The vertical singlet–triplet gap of CBr⁺, by partitioning

CBr⁺ has a bond of 1.70 Å, with z pointing from C to Br. Ĥ is the Coulomb Hamiltonian of 10 electrons (30 more are frozen) in 8 orbitals: 8σ² 9σ² 10σ² 4π⁴ of Hartree–Fock (RHF) in cc-pVTZ, and the 3 virtual combinations closest to the STO-3G space. Its rounded integrals define a finite-basis problem, not the continuum one. Energies are in mEh, with totals counted from E(RHF) = −2609.873 Eh. The Fock levels are 8σ −1459 (69% on Br), 9σ −1066 (56% on Br), 10σ −793 (74% on C), 4π −788 (84% on Br), 5π −208 (84% on C) and 11σ 76 (51% on C). Percentages are uncertified weights of orbitals on atoms and, below, of vectors in excitations i → a of the RHF determinant (only the largest are listed). The active orbitals are then relaxed to minimize the mean energy of the two states below (CASSCF), and keep their names.

Bound G = E(triplet) − E(singlet) between the lowest states of each spin in these orbitals (labels in C₂v), from growing sets of perturbatively selected configurations. Bounds are rounded outwards. Widths are taken from the printed bounds; other table entries, intermediate steps and diagnostics use unrounded values.

As an exception, the bounds on G come from the printed bounds on the two energies. The Ritz bound U is rounded up.

Each set starts from the heaviest configuration in its spin's lowest state, as found by an untimed diagonalization. The kept configurations give a Ritz bound U, with residual r. Replacing Ĥ's block among the others by anything smaller gives a lower bound, as a small Schur complement. Two choices are a flat floor q, and a scaled diagonal U + κ(D − U), with D each configuration's mean energy. The best q and κ are found from that whole block, and proved by Cholesky factorizations. For small r, the scaled bound is usually about U − e₂/κ, where e₂ = Σr²/(D − U) is the second-order correction.

The singlet (328 ¹A₁ states) starts from RHF's occupations. Its largest second-order terms are 37.9 (10σ 4π → 5π 11σ), 37.6 (4π² → 5π²) and 12.0 (9σ 4π → 5π 11σ). With a residual norm of 350.85 and q = 120, the flat bound is 62.07 − √(57.93² + 350.85²) ≈ −293.6.
kept | ms | U | ‖r‖ | q | flat bound | e₂ | κ | scaled bound | state that limits κ
1 | 15 | 4.2 | 351 | 120 | −293.6 | 136 | 0.25 | −246.2 | 79% 4π → 5π
5 | 13 | −25.0 | 286 | 126 | −324.3 | 79.3 | 0.30 | −192.0 | 75% 4π → 5π
12 | 13 | −54.7 | 244 | 224 | −307.1 | 44.2 | 0.45 | −168.7 | 56% 4π → 5π
34 | 13 | −84.2 | 164 | 528 | −165.4 | 16.1 | 0.52 | −129.2 | 23% 4π³ → 5π³
73 | 18 | −95.1 | 98.7 | 535 | −114.6 | 4.46 | 0.55 | −104.1 | 30% 4π² → 5π²
151 | 30 | −98.5 | 56.4 | 556 | −105.2 | 1.22 | 0.60 | −100.8 | 37% 4π² → 5π²
With 73 kept, the scaled bound is 4.2 under the uncertified −99.949, and the flat one 15. Plain U − e₂ is no bound: with 12 kept it gives −98.9, above that −99.949.

The triplet (384 ³B₁ states) starts from 10σ → 5π. Its largest second-order terms are 18.8 (10σ 4π² → 5π³), 15.3 (9σ → 5π) and 13.6 (10σ² 4π → 5π² 11σ). With a residual norm of 306.69 and q = 171, the flat bound is 129.69 − √(41.31² + 306.69²) ≈ −179.8.
kept | ms | U | ‖r‖ | q | flat bound | e₂ | κ | scaled bound | state that limits κ
1 | 21 | 88.4 | 307 | 171 | −179.8 | 108 | 0.18 | −143.0 | 62% 10σ 4π → 5π²
5 | 27 | 67.7 | 275 | 187 | −155.7 | 72.0 | 0.25 | −104.3 | 68% 10σ 4π → 5π²
21 | 18 | 42.7 | 218 | 215 | −243.0 | 39.2 | 0.34 | −106.0 | 66% 10σ 4π → 5π²
42 | 24 | 15.7 | 169 | 295 | −203.0 | 18.8 | 0.48 | −39.0 | 50% 10σ 4π → 5π²
84 | 44 | 2.1 | 105 | 359 | −136.1 | 5.60 | 0.55 | −9.1 | 36% 10σ 4π² → 5π³
174 | 76 | −2.9 | 45.8 | 621 | −7.7 | 0.777 | 0.61 | −4.4 | 29% 4π³ → 5π² 11σ
With 84 kept, the scaled bound is 5.3 under the uncertified −3.837, and the flat one 130. Plain U − e₂ is no bound: with 21 kept it gives 3.5, above that −3.837. Ignoring the signs outside the kept 84, as Gershgorin's discs do, would cut κ from 0.55 to −0.26.

Factorizations show that no other symmetry of either spin in this space falls below its bound. Row by row, with the better lower bound, G lies in [−147.2, 334.6], [−79.3, 259.7], [−51.3, 211.4], [45.2, 144.9], [86.0, 106.2] and [94.1, 97.9]. The last is [2.56, 2.67] eV, with a width of 4.0% of the uncertified |G| = 96.11 mEh. In this space the singlet is lower, as row 4 is the first to show.

Varying C–Br, with new orbitals and about 45% kept:
C–Br | singlet | energy | triplet | energy | G
1.50 Å | ¹A₁, 92% RHF's occupations | [−55.3, −53.9] | ³B₁, 89% 10σ → 5π | [43.86, 44.77] | [97.76, 100.07]
1.70 Å | ¹A₁, 89% RHF's occupations | [−100.8, −98.5] | ³B₁, 84% 10σ → 5π | [−4.4, −2.9] | [94.1, 97.9]
2.00 Å | ¹A₁, 80% RHF's occupations | [−74.6, −69.2] | ³B₁, 78% 10σ → 5π | [17.6, 20.8] | [86.8, 95.4]
2.30 Å | ¹A₁, 55% RHF's occupations | [−21.9, −17.5] | ³A₁, 67% 4π → 5π | [−1.8, 37.0] | [15.7, 58.9]
2.70 Å | ¹A₁, 36% 10σ 4π → 11σ 5π | [34.9, 38.3] | ³A₁, 47% 10σ 4π → 11σ 5π | [53.7, 57.8] | [15.4, 22.9]